Lehmann's bounds on three ¹Σg⁺ levels of He₃H₂⁶⁺ (line, R = 1.5 bohr)

Two electrons move in the continuum around fixed nuclei: He(1), H(1), He(2), H(2) and He(3) lie on a line in that order, with spacing R, where R = 1.5. In atomic units Ĥ = h₁ + h₂ + 1/r₁₂, with h = −∇²/2 − 2/r_He(1) − 1/r_H(1) − 2/r_He(2) − 1/r_H(2) − 2/r_He(3). Energies omit the nuclear repulsion, 4·2/1.5 + 1/3 + 2·4/3 + 2·2/4.5 + 4/6 ≈ 9.889. The point group is D∞h, of whose rotations about the z axis only multiples of 45° are used to sort the states. In the sector ¹Σg⁺ (totally symmetric), the levels are E₀ ≤ E₁ ≤ …, with each multiplet counted once. Enclose the lowest few together.

Energy bounds are rounded outwards (lower ones and ρ down, upper ones up), and certified gaps are rounded up. Heights above E₀ and their percentages come from the printed bounds.

The states of h below −1.69 are counted by the eigenvalues above 1 of its Birman–Schwinger kernel. Expanding that in 1425 Sturmians, with a bound on the rest, shows that eigenvalue number 18 is at most 0.982, so there are only 17: 5×σg + 4×σu + 2×πu + πg + δg. Gaussian orbitals |i⟩ approximate those, and 2×πu + πg + 2×σg + σu more allow for correlation. Bounds on their residuals prove h ≥ Σ eᵢ|i⟩⟨i| − 1.69(1 − P), where P projects on all 26. These are the main ones used below, with their radius about the centre of charge, their mean inverse distance from each kind of centre (which shows where they sit) and their e:

orbital | √⟨r²⟩ | ⟨1/r_He(1)⟩ | ⟨1/r_H(1)⟩ | ⟨1/r_He(2)⟩ | e
1σg | 0.936 | 0.35 | 0.70 | 1.93 | −4.703
1σu | 2.72 | 0.93 | 0.60 | 0.42 | −4.037
2σg | 2.84 | 1.00 | 0.53 | 0.46 | −3.972
2σu | 2.16 | 0.62 | 0.79 | 0.65 | −3.260
3σg | 2.2 | 0.58 | 0.77 | 0.83 | −2.844
4σg | 2.5 | 0.32 | 0.50 | 0.52 | −2.202

Without repulsion a configuration has its bare energy, the sum of its e. A state with an electron outside P is only known to lie above −4.703 − 1.69 = −6.393, a ceiling on every bound from these orbitals. Bazley's projection restores part of the repulsion: by Cauchy–Schwarz, 1/r₁₂ is at least the operator that is (Q r₁₂ Q)⁻¹ on a set Q of configurations and 0 elsewhere, so that replacement lowers every level.

Alone in Q, a configuration is lifted by 1/⟨r₁₂⟩, which is less than its true ⟨1/r₁₂⟩, while the others stay at their bare energies. The lowest few are:

sector | configuration | bare | ⟨r₁₂⟩ | bare + 1/⟨r₁₂⟩ | ⟨1/r₁₂⟩
¹Σg⁺ | (1σg)² | −4.703 − 4.703 = −9.406 | 1.168 | −8.55 | 1.19
¹Σg⁺ | 1σg 2σg | −4.703 − 3.972 = −8.675 | 2.814 | −8.32 | 0.464
¹Σg⁺ | (1σu)² | −4.037 − 4.037 = −8.074 | 3.221 | −7.76 | 0.633
¹Σg⁺ | (2σg)² | −3.972 − 3.972 = −7.944 | 3.318 | −7.64 | 0.668
¹Σg⁺ | 1σg 3σg | −4.703 − 2.844 = −7.547 | 2.151 | −7.08 | 0.738
¹Σg⁺ | 1σu 2σu | −4.037 − 3.260 = −7.297 | 2.885 | −6.95 | 0.651
¹Σg⁺ | 1σg 4σg | −4.703 − 2.202 = −6.905 | 2.486 | −6.50 | 0.509

That projection supplies a ρ ≤ Eₙ. Take the lowest n Ritz functions ψ of K correlated Gaussians, with upper bounds λ and residuals r = (Ĥ − λ)ψ. If their matrix of (Ĥ − x)(Ĥ − ρ) has k negative eigenvalues, then at least k levels lie between x and ρ, so Eₙ₋ₖ > x. That is Lehmann's bound. Even with half its kinetic energy, h is certified to stay above −8.5. So with T the electrons' kinetic energy and any s > 0, Ĥ + c ≥ (T + s)/2 for c = 17 + s/2. Dividing the product by Ĥ + c gives a weighted bound, in which (ρ + c)μ takes the place of ‖r‖² when x is near λ, for a certified μ ≥ 2⟨r|(T + s)⁻¹|r⟩. For comparison, "one by one" estimates the gap from applying that to single functions from the top down, each taking as its ρ the better of the result for the level above and Bazley's bound on it.

¹Σg⁺ has 7·8/2 (σg⊗σg) + 5·6/2 (σu⊗σu) + 4·5/2 (πu⊗πu) + 2·3/2 (πg⊗πg) + 1·2/2 (δg⊗δg) = 57 configurations. With Q made from the lowest orbitals:

orbitals | size of Q | E₀ ≥ | E₁ ≥ | E₂ ≥ | E₃ ≥
1 | 1 | −8.675 | −8.550 | −8.074 | −7.944
2 | 2 | −8.675 | −8.549 | −7.944 | −7.762
3 | 4 | −8.563 | −8.247 | −7.813 | −7.547
4 | 6 | −8.556 | −8.243 | −7.807 | −7.547
7 | 10 | −8.541 | −8.207 | −7.806 | −7.213
12 | 17 | −8.534 | −8.204 | −7.806 | −7.205
17 | 30 | −8.531 | −8.201 | −7.805 | −7.193
22 | 41 | −8.514 | −8.186 | −7.805 | −7.188
26 | 57 | −8.507 | −8.177 | −7.805 | −7.181

Take n = 3, ρ = −7.181, s = 5 and c = 19.5. In brackets is each Ritz value's gap to its weighted lower bound, with both rounded outwards:

K | λ₀ | λ₁ | λ₂ | seconds
12 | −8.406 (1.611) | −8.050 (1.349) | −7.728 (1.341) | 0.4
24 | −8.453 (0.315) | −8.106 (0.379) | −7.777 (0.648) | 0.9
48 | −8.468 (0.063) | −8.119 (0.081) | −7.7951 (0.1230) | 2.4
96 | −8.4708 (0.0092) | −8.122 (0.014) | −7.7979 (0.0189) | 8.1
192 | −8.47124 (0.00079) | −8.1225 (0.0013) | −7.7983 (0.0023) | 32
384 | −8.471276 (0.000082) | −8.12254 (0.00014) | −7.79835 (0.00024) | 140

At K = 384, the certified gaps compare with the estimates from the matrix's diagonal alone:

level | ‖r‖²/(ρ − λ) | unweighted gap | μ(ρ + c)/(ρ − λ) | weighted gap | one by one
E₀ | 0.165/1.290276 ≈ 0.13 | 0.14 | 8.49×10⁻⁶·12.319/1.290276 ≈ 8.1×10⁻⁵ | 0.000082 | 0.00028
E₁ | 0.194/0.94154 ≈ 0.21 | 0.21 | 1.00×10⁻⁵·12.319/0.94154 ≈ 0.00013 | 0.00014 | 0.00036
E₂ | 0.147/0.61735 ≈ 0.24 | 0.24 | 1.14×10⁻⁵·12.319/0.61735 ≈ 0.00023 | 0.00024 | 0.00023

level | leading configurations (uncertified) | best enclosure | height above E₀
E₀ | (1σg)² 57%, 1σg 2σg 40% | [−8.471358, −8.471276] | —
E₁ | 1σg 2σg 54%, (1σg)² 37% | [−8.12268, −8.12254] | [0.348596, 0.348818] (±0.032%)
E₂ | (1σu)² 55%, (2σg)² 42% | [−7.79859, −7.79835] | [0.672686, 0.673008] (±0.024%)